H₄³⁺ as a zigzag: a two-sided bound from Temple's inequality, with the next level bounded by Sturmians

An electron moves around these fixed nuclei, with positions (x, y, z) in bohr:
  1: charge 1 at (1.5, 0.52, 0)
  2: charge 1 at (0.6, −0.3, 0)
  3: charge 1 at (−0.6, 0.3, 0)
  4: charge 1 at (−1.5, −0.52, 0)
E is the ground-state energy. In atomic units, without the constant repulsion between the nuclei, H = −∇²/2 + V, where V is the sum over the nuclei of −(charge)/(distance from the nucleus). Write Δ for ∇².
A variational calculation with many Gaussians gives E ≈ −2.5957 (computed). It guides the search, but the proof does not rely on it. The task is to bound E from both sides, without a basis set. Proved bounds are rounded outwards at each step, and the window comes from the printed bounds.

Let E₁ be the next level among states that are even in z, as the lowest one is. On these states (H − E)(H − E₁) ≥ 0, as no level lies between. For a trial state with mean ⟨H⟩ < E₁ and variance σ² = ⟨H²⟩ − ⟨H⟩², that gives
  ⟨H⟩ − σ²/(E₁ − ⟨H⟩) ≤ E ≤ ⟨H⟩ (Temple's inequality).
E₁ may be replaced by a proved lower bound that is still above ⟨H⟩, but not by a variational estimate, which is too high. So first bound E₁ from below.

Let T = (k² − ∇²)/2. By the Birman–Schwinger principle, H has as many levels below −k²/2 as −kT⁻¹V has eigenvalues above k. For one nucleus of charge Z, that operator's eigenvalues are Z/n, and its eigenfunctions are the Sturmians of shell n, which are hydrogen-like orbitals that all have the exponent k. Keep the shells n ≤ N on each nucleus, and raise its other eigenvalues to Z/(N + 1). In the inner product ⟨f|T|g⟩, that gives
  −kT⁻¹V ≤ C + F,
where the number C is the sum of Z/(N + 1) over the nuclei, and F is the sum of Z(1/n − 1/(N + 1)) times the projection on each shell that is kept. F has finite rank, so its eigenvalues are those of a small matrix of the Sturmians' overlaps. These are polynomials times exponentials, such as (1 + kR) exp(−kR) for two 1s Sturmians a distance R apart. If C plus F's second largest eigenvalue on these states is at most k, then E₁ ≥ −k²/2. Each step tries one more shell on each group of nuclei, up to N = 3, and keeps the best if it gains enough. Here are the smallest such k, rounded up, as shells are added, where N is listed for the groups of nuclei {1, 4} and {2, 3}:
  N | size of the matrix | C | k | F's two largest eigenvalues | −k²/2, rounded down
  1, 1 | 4 | 2.000 | 2.55 | 0.649, 0.548 | −3.26
  2, 1 | 10 | 1.667 | 2.37 | 0.811, 0.701 | −2.81
  1, 2 | 10 | 1.667 | 2.36 | 0.898, 0.683 | −2.79 (kept)
  2, 2 | 16 | 1.333 | 2.17 | 1.090, 0.828 | −2.36 (kept)
  1, 3 | 22 | 1.500 | 2.31 | 1.056, 0.808 | −2.67
  3, 2 | 28 | 1.167 | 2.09 | 1.245, 0.916 | −2.19 (kept)
  2, 3 | 28 | 1.167 | 2.13 | 1.256, 0.953 | −2.27
  3, 3 | 40 | 1.000 | 2.05 | 1.418, 1.043 | −2.11 (kept)
At k = 2.05, the condition was verified in interval arithmetic, which proves E₁ ≥ −2.11.

Terms that are alike share a coefficient, and are written as sums:
  Σ is over all the nuclei
  Σ_A is over nuclei 1 and 4
  Σ_B is over nuclei 2 and 3
  Σ_K is over the pairs (1, 2) and (4, 3), 1.2 apart
  Σ_L is over the pair (2, 3), 1.3 apart
Inside a sum, a is the electron's distance from the first nucleus and b from the second. So |∇a| = 1 and Δa = 2/a, and c = ∇a·∇b is the cosine of the angle between the directions to the two nuclei. Also r² = x² + y² + z².

Now take ψ = P, with P a combination of Slater-like functions, so that Hψ = VP − ΔP/2. The variance is the mean square of Hψ/ψ − ⟨H⟩, the deviation of the local energy. The tables of regions show where that is large, but do not steer the search. Each round scans a fixed list of functions, with exponents and constants sized from the variational calculation, skipping any that are nearly combinations of those in use. Of the candidates that do not raise ⟨H⟩ too far, it keeps the one that gives the least σ². The others shown are sampled afterwards, favouring a low σ² or ⟨H⟩ but leaving out near-ties with the one kept. These rounds are only computed, and the last state is then treated rigorously.

Using the computed E, draw an exponent at random near 0.9√(−2E), and round it. Start with equal orbitals on all the nuclei, P = Σ(exp(−2.2a)).
Then ⟨H⟩ ≈ −2.318 and σ² ≈ 3.5. Temple's correction is about 3.5/0.21 ≈ 17.

Round 1. The variance comes from these regions:
  region | probability | share of σ² | mean deviation there
  within 0.5 of nucleus 1 or 4 | 15% | 50% | 1.8
  within 0.5 of nucleus 2 or 3 | 18% | 38% | 0.9
  elsewhere | 67% | 12% | −0.7
Some of the candidates have these Laplacians:
  f = Σ_K(a² exp(−2.2b)), Δf = Σ_K((6 − 4.4a²/b + 4.84a² − 8.8ac) exp(−2.2b)).
  f = exp(−2.2√(1 + r²)), Δf = (4.84r²/(1 + r²) + 2.2r²/((1 + r²)√(1 + r²)) − 6.6/√(1 + r²)) exp(−2.2√(1 + r²)).
  f = Σ_B(a² exp(−6a)), Δf = Σ_B((6 − 36a + 36a²) exp(−6a)).
  f = Σ_L((a + b) exp(−1.1a − 1.1b)), Δf = Σ_L((2/a − 2.2(a + b)/a + 2/b − 2.2(a + b)/b − 4.4(1 + c) + 2.42(1 + c)(a + b)) exp(−1.1a − 1.1b)).
With the coefficients that minimize σ² for each of the 86 candidates, the results include:
  function | its coefficient | ⟨H⟩ | σ²
  Σ_K(a² exp(−2.2b)) | 2.1 | −2.376 | 1.85
  exp(−2.2√(1 + r²)) | 16 | −2.552 | 0.283
  Σ_B(a² exp(−6a)) | 9.7 | −2.364 | 2.25
  Σ_L((a + b) exp(−1.1a − 1.1b)) | 6.0 | −2.573 | 0.103
Keep Σ_L((a + b) exp(−1.1a − 1.1b)). Rounded, P = Σ(exp(−2.2a)) + 6 Σ_L((a + b) exp(−1.1a − 1.1b)).
Then ⟨H⟩ ≈ −2.57 and σ² ≈ 0.10. Temple's correction is about 0.10/0.46 ≈ 0.22.

Round 2. The variance comes from these regions:
  region | probability | share of σ² | mean deviation there
  within 0.5 of nucleus 1 or 4 | 4% | 27% | −0.1
  within 0.5 of nucleus 2 or 3 | 15% | 23% | −0.25
  in between | 79% | 49% | 0.05
  over 2 from every nucleus | 2% | 1% | 0.23
Some of the candidates have these Laplacians:
  f = Σ_B(a³ exp(−2.2a)), Δf = Σ_B((12a − 17.6a² + 4.84a³) exp(−2.2a)).
  f = Σ_K(exp(−2.2a − 1.1b)), Δf = Σ_K((−4.4/a − 2.2/b + 1.21(5 + 4c)) exp(−2.2a − 1.1b)).
  f = Σ_K(exp(−1.1a − 1.1b)), Δf = Σ_K((−2.2/a − 2.2/b + 2.42(1 + c)) exp(−1.1a − 1.1b)).
  f = Σ_K(exp(−1.76a − 0.44b)), Δf = Σ_K((−3.52/a − 0.88/b + 0.1936(17 + 8c)) exp(−1.76a − 0.44b)).
  f = Σ_K(ab exp(−2a − 2b)), Δf = Σ_K((2a/b + 2b/a − 8a − 8b + 2c + 8ab − 4ac − 4bc + 8abc) exp(−2a − 2b)).
  f = Σ_A(a exp(−2.2a)), Δf = Σ_A((2/a − 8.8 + 4.84a) exp(−2.2a)).
  f = Σ_K((a − b) exp(−2.2a)), Δf = Σ_K((2/a − 2/b − 8.8 + 4.4b/a + 4.84a − 4.84b + 4.4c) exp(−2.2a)).
With the coefficients that minimize σ² for each of the 85 candidates, the results include:
  function | its coefficient | ⟨H⟩ | σ²
  Σ_B(a³ exp(−2.2a)) | −0.14 | −2.576 | 0.101
  Σ_K(exp(−2.2a − 1.1b)) | no gain (meaning under about 1%)
  Σ_K(exp(−1.1a − 1.1b)) | 3.4 | −2.585 | 0.0612
  Σ_K(exp(−1.76a − 0.44b)) | −0.21 | −2.571 | 0.102
  Σ_K(ab exp(−2a − 2b)) | 6.0 | −2.586 | 0.0611
  Σ_A(a exp(−2.2a)) | 0.74 | −2.577 | 0.0643
  Σ_K((a − b) exp(−2.2a)) | 0.30 | −2.580 | 0.0570
Keep Σ_K((a − b) exp(−2.2a)). Rounded, P = Σ(exp(−2.2a)) + 4 Σ_L((a + b) exp(−1.1a − 1.1b)) + 0.3 Σ_K((a − b) exp(−2.2a)).
Then ⟨H⟩ ≈ −2.58 and σ² ≈ 0.057. Temple's correction is about 0.057/0.47 ≈ 0.12.

Round 3. The variance comes from these regions:
  region | probability | share of σ² | mean deviation there
  within 0.5 of nucleus 1 or 4 | 3% | 6% | −0.26
  within 0.5 of nucleus 2 or 3 | 16% | 34% | −0.06
  in between | 79% | 59% | 0.02
  over 2 from every nucleus | 2% | 1% | 0.20
Some of the candidates have these Laplacians:
  f = Σ_L((a + b)² exp(−1.1a − 1.1b)), Δf = Σ_L((4(a + b)/a − 2.2(a + b)²/a + 4(a + b)/b − 2.2(a + b)²/b + 4(1 + c) − 8.8(1 + c)(a + b) + 2.42(1 + c)(a + b)²) exp(−1.1a − 1.1b)).
  f = Σ_B(a² exp(−4a)), Δf = Σ_B((6 − 24a + 16a²) exp(−4a)).
  f = Σ_L((a − b)² exp(−1.1a − 1.1b)), Δf = Σ_L((4(a − b)/a − 2.2(a − b)²/a − 4(a − b)/b − 2.2(a − b)²/b + 4(1 − c) + 2.42(1 + c)(a − b)²) exp(−1.1a − 1.1b)).
  f = Σ_K(b exp(−2.2a)), Δf = Σ_K((2/b − 4.4b/a + 4.84b − 4.4c) exp(−2.2a)).
  f = Σ_L((a − b) exp(−2.2a) + (b − a) exp(−2.2b)), Δf = Σ_L((2/a − 2/b − 8.8 + 4.4b/a + 4.84a − 4.84b + 4.4c) exp(−2.2a) + (−2/a + 2/b − 8.8 + 4.4a/b − 4.84a + 4.84b + 4.4c) exp(−2.2b)).
With the coefficients that minimize σ² for each of the 84 candidates, the results include:
  function | its coefficient | ⟨H⟩ | σ²
  Σ_L((a + b)² exp(−1.1a − 1.1b)) | −0.35 | −2.5811 | 0.0491
  Σ_B(a² exp(−4a)) | 1.5 | −2.5840 | 0.0500
  exp(−2.2√(1 + r²)) | 5.0 | −2.5848 | 0.0349
  Σ_L((a − b)² exp(−1.1a − 1.1b)) | −0.85 | −2.5913 | 0.0257
  Σ_K(b exp(−2.2a)) | 0.30 | −2.5823 | 0.0532
  Σ_L((a − b) exp(−2.2a) + (b − a) exp(−2.2b)) | 0.27 | −2.5925 | 0.0176
Keep Σ_L((a − b) exp(−2.2a) + (b − a) exp(−2.2b)). Rounded, P = Σ(exp(−2.2a)) + 1.8 Σ_L((a + b) exp(−1.1a − 1.1b)) + 0.42 Σ_K((a − b) exp(−2.2a)) + 0.27 Σ_L((a − b) exp(−2.2a) + (b − a) exp(−2.2b)).
Then ⟨H⟩ ≈ −2.592 and σ² ≈ 0.018. Temple's correction is about 0.018/0.48 ≈ 0.038.

Round 4. The variance comes from these regions:
  region | probability | share of σ² | mean deviation there
  within 0.5 of nucleus 1 or 4 | 5% | 33% | 0.15
  within 0.5 of nucleus 2 or 3 | 16% | 12% | −0.07
  in between | 78% | 54% | within ±0.005
  over 2 from every nucleus | 1% | 1% | 0.13
Some of the candidates have these Laplacians:
  f = Σ_K(exp(−2.2b)/(3 + a)), Δf = Σ_K((−4.4/(b(3 + a)) + 4.84/(3 + a) − 2/(a(3 + a)²) + 4.4c/(3 + a)² + 2/(3 + a)³) exp(−2.2b)).
  f = Σ_K(b² exp(−2.2a)), Δf = Σ_K((6 − 4.4b²/a + 4.84b² − 8.8bc) exp(−2.2a)).
  f = Σ_K(exp(−0.44a − 1.76b)), Δf = Σ_K((−0.88/a − 3.52/b + 0.1936(17 + 8c)) exp(−0.44a − 1.76b)).
With the coefficients that minimize σ² for each of the 83 candidates, the results include:
  function | its coefficient | ⟨H⟩ | σ²
  Σ_L((a − b)² exp(−1.1a − 1.1b)) | no gain
  Σ_K(exp(−2.2b)/(3 + a)) | 1.7 | −2.5921 | 0.0130
  Σ_K(b² exp(−2.2a)) | 0.047 | −2.5926 | 0.0152
  Σ_K(exp(−0.44a − 1.76b)) | 0.90 | −2.5936 | 0.00964
Keep Σ_K(exp(−0.44a − 1.76b)). Rounded, P = Σ(exp(−2.2a)) + 2 Σ_L((a + b) exp(−1.1a − 1.1b)) + 0.37 Σ_K((a − b) exp(−2.2a)) + 0.42 Σ_L((a − b) exp(−2.2a) + (b − a) exp(−2.2b)) + 0.9 Σ_K(exp(−0.44a − 1.76b)).
Then ⟨H⟩ ≈ −2.594 and σ² ≈ 0.0097. Temple's correction is about 0.0097/0.48 ≈ 0.020.

Round 5. The variance comes from these regions:
  region | probability | share of σ² | mean deviation there
  within 0.5 of nucleus 1 or 4 | 5% | 24% | 0.05
  within 0.5 of nucleus 2 or 3 | 17% | 16% | 0.03
  in between | 77% | 58% | −0.01
  over 2 from every nucleus | 1% | 2% | 0.10
Some of the candidates have these Laplacians:
  f = Σ_K((a + b) exp(−1.1a − 1.1b)), Δf = Σ_K((2/a − 2.2(a + b)/a + 2/b − 2.2(a + b)/b − 4.4(1 + c) + 2.42(1 + c)(a + b)) exp(−1.1a − 1.1b)).
  f = Σ_K(exp(−3a − 3b)), Δf = Σ_K((−6/a − 6/b + 18 + 18c) exp(−3a − 3b)).
  f = Σ_A(a² exp(−4a)), Δf = Σ_A((6 − 24a + 16a²) exp(−4a)).
  f = Σ_L(exp(−1.1a − 1.1b)), Δf = Σ_L((−2.2/a − 2.2/b + 2.42(1 + c)) exp(−1.1a − 1.1b)).
With the coefficients that minimize σ² for each of the 82 candidates, the results include:
  function | its coefficient | ⟨H⟩ | σ²
  Σ_K((a + b) exp(−1.1a − 1.1b)) | 0.31 | −2.5942 | 0.00644
  Σ_K(ab exp(−2a − 2b)) | 1.2 | −2.5943 | 0.00773
  Σ_K(exp(−3a − 3b)) | −1.2 | −2.5941 | 0.00726
  Σ_A(a² exp(−4a)) | 0.61 | −2.5946 | 0.00741
  Σ_L(exp(−1.1a − 1.1b)) | 0.32 | −2.5932 | 0.00906
Keep Σ_K((a + b) exp(−1.1a − 1.1b)). Rounded, P = Σ(exp(−2.2a)) + 1.8 Σ_L((a + b) exp(−1.1a − 1.1b)) + 0.35 Σ_K((a − b) exp(−2.2a)) + 0.43 Σ_L((a − b) exp(−2.2a) + (b − a) exp(−2.2b)) + 1.1 Σ_K(exp(−0.44a − 1.76b)) + 0.3 Σ_K((a + b) exp(−1.1a − 1.1b)).
Then ⟨H⟩ ≈ −2.594 and σ² ≈ 0.0065. Temple's correction is about 0.0065/0.48 ≈ 0.014.

Round 6. The variance comes from these regions:
  region | probability | share of σ² | mean deviation there
  within 0.5 of nucleus 1 or 4 | 5% | 16% | 0.04
  within 0.5 of nucleus 2 or 3 | 16% | 19% | 0.02
  in between | 78% | 62% | −0.01
  over 2 from every nucleus | 1% | 3% | 0.12
Some of the candidates have these Laplacians:
  f = Σ_K((b² − a²) exp(−4b)), Δf = Σ_K((8a²/b − 24b − 16a² + 16ac + 16b²) exp(−4b)).
  f = r² exp(−2.2√(1 + r²)), Δf = (6 + 4.84r⁴/(1 + r²) + 2.2r⁴/((1 + r²)√(1 + r²)) − 15.4r²/√(1 + r²)) exp(−2.2√(1 + r²)).
  f = Σ_B(exp(−2.2a)/(3 + a)), Δf = Σ_B((−4.4/(a(3 + a)) + 4.84/(3 + a) − 2/(a(3 + a)²) + 4.4/(3 + a)² + 2/(3 + a)³) exp(−2.2a)).
  f = y² exp(−2.2√(3 + r²))/(3 + r²), Δf = (2/(3 + r²) − 15.4y²/((3 + r²)√(3 + r²)) − 14y²/(3 + r²)² + 4.84r²y²/(3 + r²)² + 11r²y²/((3 + r²)²√(3 + r²)) + 8r²y²/(3 + r²)³) exp(−2.2√(3 + r²)).
With the coefficients that minimize σ² for each of the 81 candidates, the results include:
  function | its coefficient | ⟨H⟩ | σ²
  Σ_K((b² − a²) exp(−4b)) | −0.065 | −2.5945 | 0.00492
  exp(−2.2√(1 + r²)) | 2.4 | −2.5948 | 0.00330
  Σ_L((a + b)² exp(−1.1a − 1.1b)) | −0.19 | −2.5948 | 0.00447
  r² exp(−2.2√(1 + r²)) | −0.78 | −2.5948 | 0.00418
  Σ_L(exp(−1.1a − 1.1b)) | 0.68 | −2.5945 | 0.00465
  Σ_B(exp(−2.2a)/(3 + a)) | 0.69 | −2.5945 | 0.00532
  y² exp(−2.2√(3 + r²))/(3 + r²) | no gain
Keep exp(−2.2√(1 + r²)). Rounded, P = Σ(exp(−2.2a)) + 1.3 Σ_L((a + b) exp(−1.1a − 1.1b)) + 0.33 Σ_K((a − b) exp(−2.2a)) + 0.37 Σ_L((a − b) exp(−2.2a) + (b − a) exp(−2.2b)) + 1.15 Σ_K(exp(−0.44a − 1.76b)) + 0.5 Σ_K((a + b) exp(−1.1a − 1.1b)) + 2.4 exp(−2.2√(1 + r²)).
Then ⟨H⟩ ≈ −2.5947 and σ² ≈ 0.0034. Temple's correction is about 0.0034/0.48 ≈ 0.0071.
One more round still finds a gain, but only six rounds were planned, so stop here.

For the last state kept, integration with interval arithmetic on boxes, with separate bounds at the nuclei and far away, gives −2.59529 ≤ ⟨H⟩ ≤ −2.59414 and σ² ≤ 0.00345. Temple's correction is at most 0.00345/0.484 ≤ 0.00713, which proves −2.60242 ≤ E ≤ −2.59414, a window of 0.0083.